Particular solutions in a convex hexagon

The vertices are A(0, 0), B(2, 0), C(7, 2), D(7, 3), E(4, 4) and F(1, 3), anticlockwise. Enclose the lowest eigenvalues of the continuum −∇² with hard walls.

Bounds are rounded outwards (lower ones down, upper ones up), and the relative error ε is rounded up.

In polar coordinates about a corner, with θ = 0 on the next side and continuous across the polygon, write [ν] = J_ν(1.19r) sin νθ. If ν is a multiple of 180°/angle, this vanishes on both adjacent sides. The sum u of the terms below solves −∇²u = 1.19²u exactly, and is fitted to be small on the walls. Every fit starts from an accurate finite-element estimate of the level.

corner | angle | terms | r, θ at (3, 2) | value there
A | 71.57° | 0.73[2.515] | 3.606, 33.7° | 0.2956
B | 158.20° | 1.43[1.138] + 0.42[2.276] + 0.03[3.413] − 1.22[4.551] | 2.236, 41.6° | 0.6959
C | 111.80° | 0.21[1.610] + 3.57[3.220] − 2.22[4.830] | 4.000, 90.0° | −1.9470
D | 108.43° | 0.53[1.660] + 1.26[3.320] | 4.123, 32.5° | 0.4610
E | 143.13° | 1.72[1.258] − 0.03[2.515] − 0.56[3.773] | 2.236, 45.0° | 0.7045
F | 126.87° | 1.91[1.419] + 0.33[2.838] + 1.95[4.256] | 2.236, 81.9° | 0.7881

side | u at its midpoint, corner by corner | proved bound on its size along the side
AB | −0.0100 − 0.1630 − 0.5264 + 0.7006 = 0.0012 | 0.0063
BC | 0.0364 + 0.0887 + 0.4925 − 0.6220 = −0.0044 | 0.011
CD | −0.0390 − 0.1976 − 0.0646 + 0.3035 = 0.0023 | 0.0024
DE | −0.2046 − 0.6892 + 0.5065 + 0.3872 = −0.0001 | 0.0023
EF | 0.1048 + 0.2770 − 0.6277 + 0.2472 = 0.0013 | 0.0079
FA | 0.3981 + 0.3052 − 0.3148 − 0.3882 = 0.0003 | 0.0030

On the disc of radius 1.45 about (3, 2), the angular mean of u is 0.998 J₀(1.19r), whose square integrates to 0.998²π×1.45²(J₀² + J₁²), with J₀ = 0.383 and J₁ = 0.579 at the rim. So ‖u‖ ≥ 1.78. Then ε = (wall maximum)√area/‖u‖ ≤ 0.011√17.5/1.78 ≤ 0.026, and Moler–Payne puts a level between 1.19²/(1 ± ε), in [1.380, 1.454]. It is λ₁, since finite elements prove λ₂ ≥ 2.37. Longer sums, with the wavenumber refitted, give:

terms | relative error ε | lower | upper | time
24 | 0.0013 | 1.4087 | 1.4125 | 0.4 s
32 | 0.00048 | 1.4099 | 1.4113 | 0.5 s
40 | 1.9×10⁻⁵ | 1.410581 | 1.410635 | 0.6 s
48 | 2.3×10⁻⁶ | 1.4106046 | 1.4106112 | 0.7 s

With one corner left out and all 40 terms placed at the others, ε is 0.029 without E (ν = 1.258), 0.019 without B (ν = 1.138), 0.017 without F (ν = 1.419), 0.0016 without C (ν = 1.610), 0.0011 without D (ν = 1.660) and 0.00026 without A (ν = 2.515).

Higher levels are enclosed in the same way, and numbered by finite-element bounds on their neighbours.

level | the one before ≤ | the next ≥ | ε, 48 terms | enclosure
2 | 1.42 | 3.69 | 3.9×10⁻⁶ | 2.395016 to 2.395035
3 | 2.40 | 4.64 | 2.1×10⁻⁵ | 3.73902 to 3.73919
4 | 3.74 | 5.11 | 1.4×10⁻⁵ | 4.71421 to 4.71435